Building the Kantorovich potential of three electrons on 9 sites of a triangular lattice

A finite lattice model has three electrons, at most one per site. Along two unit vectors at 60°, the sites are A (2,0), B (4,0), C (1,1), D (2,1), E (3,1), F (5,1), G (0,2), H (1,2), J (2,2):

    A   B
   C D E   F
  G H J

The softened Coulomb pair energy 500/√(r² + 4) is rounded to w = 224, 189, 177, 151, 139, 125, 121, 112, 100 at squared distances r² = 1, 3, 4, 7, 9, 12, 13, 16, 21. The mean occupations are ρ = A 0.3, B 0.1, C 0.5, D 0.3, E 0.2, F 0.1, G 0.8, H 0.4, J 0.3. A plan is a mixture of configurations (lists of occupied sites) with these means, and V is the least mean repulsion of any plan. No quantum state with these occupations has less.

The pair energies are
    B   C   D   E   F   G   H   J
A 177 224 224 189 121 177 189 177
B     151 189 224 189 125 151 177
C         224 177 112 224 224 189
D             224 139 189 224 224
E                 177 151 189 224
F                     100 121 151
G                         224 177
H                             224

Given any potential u on the sites, call a configuration's repulsion minus its sum of u its net energy. If c is the lowest of the 84 net energies, averaging gives V ≥ c + Σ u_i ρ_i. Start from the Hartree potential Σ_{j≠i} w_ij ρ_j, rounded: u = A 517, B 463, C 522, D 565, E 516, F 362, G 417, H 547, J 524. The lowest is AEH, with c = 567 − 517 − 516 − 547 = −1013, so V ≥ −1013 + 1480.9 = 467.9.

If every lowest configuration has at most k electrons in a set S, but ρ(S) > k, raising u on S by δ gains δ(ρ(S) − k), until a fuller configuration ties. Each step scans many sets for an S with a large gain. It lists the configurations that are lowest, then one that ties with them soonest and its present net energy.
1. S = G has ρ = 0.8 but gets none from AEH. BDG has 1 there, at 503 − 463 − 565 − 417 = −942, so δ = 71. Now u = (517, 463, 522, 565, 516, 362, 488, 547, 524), c = −1013, V ≥ 524.7.
2. S = CG has ρ = 1.3 but gets at most 1 from AEH, BDG. CEG has 2 there, at 552 − 522 − 516 − 488 = −974, so δ = 39. Now u = (517, 463, 561, 565, 516, 362, 527, 547, 524), c = −1052, V ≥ 536.4.
3. S = ACDFGHJ has ρ = 2.7 but gets 2 from BDG, CEG. AGJ has 3 there, at 531 − 517 − 527 − 524 = −1037, so δ = 15. Now u = (532, 463, 576, 580, 516, 377, 542, 562, 539), c = −1082, V ≥ 546.9.
4. S = ACDGH has ρ = 2.3 but gets 2 from AGJ, BDG, CEG. ADG has 3 there, at 590 − 532 − 580 − 542 = −1064, so δ = 18. Now u = (550, 463, 594, 598, 516, 377, 560, 580, 539), c = −1118, V ≥ 552.3.
5. S = FH has ρ = 0.5 but gets none from ADG, AGJ, BDG, CEG. BCH has 1 there, at 526 − 463 − 594 − 580 = −1111, so δ = 7. Now u = (550, 463, 594, 598, 516, 384, 560, 587, 539), c = −1118, V ≥ 555.8.
6. S = GH has ρ = 1.2 but gets 1 from ADG, AGJ, BCH, BDG, CEG. BGH has 2 there, at 500 − 463 − 560 − 587 = −1110, so δ = 8. Now u = (550, 463, 594, 598, 516, 384, 568, 595, 539), c = −1126, V ≥ 557.4.
7. S = CFGHJ has ρ = 2.1 but gets at most 2 from ADG, AGJ, BCH, BDG, BGH, CEG. CFH has 3 there, at 457 − 594 − 384 − 595 = −1116, so δ = 10. Now u = (550, 463, 604, 598, 516, 394, 578, 605, 549), c = −1146, V ≥ 558.4.
8. S = D has ρ = 0.3 but gets none from AGJ, BCH, BGH, CEG, CFH. DGH has 1 there, at 637 − 598 − 578 − 605 = −1144, so δ = 2. Now u = (550, 463, 604, 600, 516, 394, 578, 605, 549), c = −1146, V ≥ 559.
9. S = ACD has ρ = 1.1 but gets at most 1 from AGJ, BCH, BGH, CEG, CFH, DGH. CDG has 2 there, at 637 − 604 − 600 − 578 = −1145, so δ = 1. Now u = (551, 463, 605, 601, 516, 394, 578, 605, 549), c = −1147, V ≥ 559.1.

The lowest configurations can now be mixed into ρ, and such a plan attains the bound:
probability | configuration | repulsion | sum of u
0.3 | AGJ | 177 + 177 + 177 = 531 | 1678
0.2 | CEG | 177 + 224 + 151 = 552 | 1699
0.2 | DGH | 189 + 224 + 224 = 637 | 1784
0.1 | BCH | 151 + 151 + 224 = 526 | 1673
0.1 | CDG | 224 + 224 + 189 = 637 | 1784
0.1 | CFH | 112 + 224 + 121 = 457 | 1604
Hence V = 0.3·531 + 0.2·552 + 0.2·637 + 0.1·526 + 0.1·637 + 0.1·457 = 559.1, which is 181.3 below the mean field, Σ_{i<j} w_ij ρ_i ρ_j = 740.4. Relative to that 181.3, the gap was 50% initially, 13% after step 2, 1.8% after step 5, 0.39% after step 7 and 0.055% after step 8.

An error in the potential leaves the bound valid, at this price:
change | a lowest configuration | change in c | change in Σ u_i ρ_i | loss
u_G + 5 | AGJ | −5 | 4 | 1
u_G − 5 | BCH | 0 | −4 | 4
u_H + 5 | BCH | −5 | 2 | 3
u_H − 5 | AGJ | 0 | −2 | 2
u_D + 5 | CDG | −5 | 1.5 | 3.5
u_D − 5 | AGJ | 0 | −1.5 | 1.5
u_E + 5 | CEG | −5 | 1 | 4
u_E − 5 | AGJ | 0 | −1 | 1